The vorticity at which a superconducting disc nucleates in a non-uniform field

The linearized Ginzburg–Landau operator H = (−i∇ − A)² acts on the continuum disc r < 1, with ∂ψ/∂r = −2ψ at r = 1. The field is B = 6 − 4r², plus a line of 0.5 flux quanta at the centre, where ψ vanishes, so A_φ = 0.5/r + 3r − r³. Which angular factor e^(imφ) has the lowest level E, and what is E?

Bounds are rounded outwards (lower ones down, upper ones up). Gaps come from the printed numbers.

The enclosed flux is Φ = 0.5 + 3r² − r⁴ quanta, and sector m has the potential (m − Φ)²/r². Since 0.5 ≤ Φ ≤ 2.5, any m < 0 or m > 3 has a higher potential everywhere than the nearer of those two, and can't be lowest. Put x = r² and write the radial function as r^|m − 0.5| f(x). For f > 0 obeying the boundary conditions, a sector's lowest level lies within the range of Hf/f (Barta). When its numerator and denominator are expanded in x^j(1 − x)^(n − j), with n the larger degree, Hf/f is a weighted mean of the ratios of their coefficients. Numerical solutions suggest separating the sectors at 5.8.

m = 1: Hf = −4x f″ − 6f′ − (3 − 10x + 6x² − x³)f, with f′(1) = −(5/4)f(1).
  f = 12 − 12x + 5x² − x³, f′ = −12 + 10x − 3x²,
  Hf/f = (36 + 56x − 165x² + 137x³ − 52x⁴ + 11x⁵ − x⁶)/(12 − 12x + 5x² − x³).
The ratios are 36/12 ≈ 3.00, 272/60 ≈ 4.53, 655/125 ≈ 5.24, 757/139 ≈ 5.45, 469/87 ≈ 5.39, 154/29 ≈ 5.31, 22/4 ≈ 5.50, all below 5.8.

m = 0: Hf = −4x f″ − 6f′ + (3 + 8x − 6x² + x³)f, with f′(1) = −(5/4)f(1).
  f = 9 − 5x, f′ = −5,
  Hf/f = (57 + 57x − 94x² + 39x³ − 5x⁴)/(9 − 5x).
The ratios are 57/9 ≈ 6.33, 285/31 ≈ 9.19, 419/39 ≈ 10.74, 250/21 ≈ 11.90, 54/4 ≈ 13.50, all above 5.8.

m = 2: Hf = −4x f″ − 10f′ − (9 − 12x + 6x² − x³)f, with f′(1) = −(7/4)f(1).
  f = 19 − 29x + 22x² − 10x³ + 2x⁴, f′ = −29 + 44x − 30x² + 8x³,
  Hf/f = (119 − 127x − 120x² + 371x³ − 299x⁴ + 106x⁵ − 22x⁶ + 2x⁷)/(19 − 29x + 22x² − 10x³ + 2x⁴).
The ratios are 119/19 ≈ 6.26, 706/104 ≈ 6.79, 1617/247 ≈ 6.55, 2031/330 ≈ 6.15, 1610/267 ≈ 6.03, 829/130 ≈ 6.38, 248/35 ≈ 7.09, 30/4 ≈ 7.50, all above 5.8.

m = 3: Hf = −4x f″ − 14f′ − (15 − 14x + 6x² − x³)f, with f′(1) = −(9/4)f(1).
  f = 25 − 38x + 22x² − 5x³, f′ = −38 + 44x − 15x²,
  Hf/f = (157 + 128x − 682x² + 636x³ − 240x⁴ + 52x⁵ − 5x⁶)/(25 − 38x + 22x² − 5x³).
The ratios are 157/25 ≈ 6.28, 1070/112 ≈ 9.55, 2313/207 ≈ 11.17, 2328/203 ≈ 11.47, 1211/112 ≈ 10.81, 334/33 ≈ 10.12, 46/4 ≈ 11.50, all above 5.8.

So the ground state has m = 1. Polynomials fitted to flatten Hf/f about the numerical energies, checked exactly, for it and for m = 2, which lies about 1.78 higher:
degree | E ≥ | E ≤ | m = 2 level ≥ | ≤ | E's gap/splitting | seconds
3 | 4.27 | 5.09 | 5.6 | 7.2 | 0.46 | 0.01
4 | 4.70 | 4.83 | 6.42 | 6.67 | 0.073 | 0.01
6 | 4.7715 | 4.7737 | 6.5473 | 6.5511 | 0.0012 | 0.02
8 | 4.772610 | 4.772631 | 6.549207 | 6.549243 | 1.2e-5 | 0.02
11 | 4.7726207009 | 4.7726207110 | 6.549225156 | 6.549225175 | 5.7e-9 | 0.04

The candidate sectors' lowest levels are about 9.901 (m = 0), 4.773 (m = 1), 6.549 (m = 2) and 10.583 (m = 3).

The lowest sector as B is scaled, with the flux line fixed:
factor | m | lower | upper
0.3 | 1 | 4.2068 | 4.2069
0.55 | 1 | 4.1308 | 4.1309
0.85 | 1 | 4.4522 | 4.4523
1 | 1 | 4.7726 | 4.7727
1.1 | 1 | 5.0418 | 5.0419
So E is lower at factor 0.55 than at 0.3, although the field is stronger.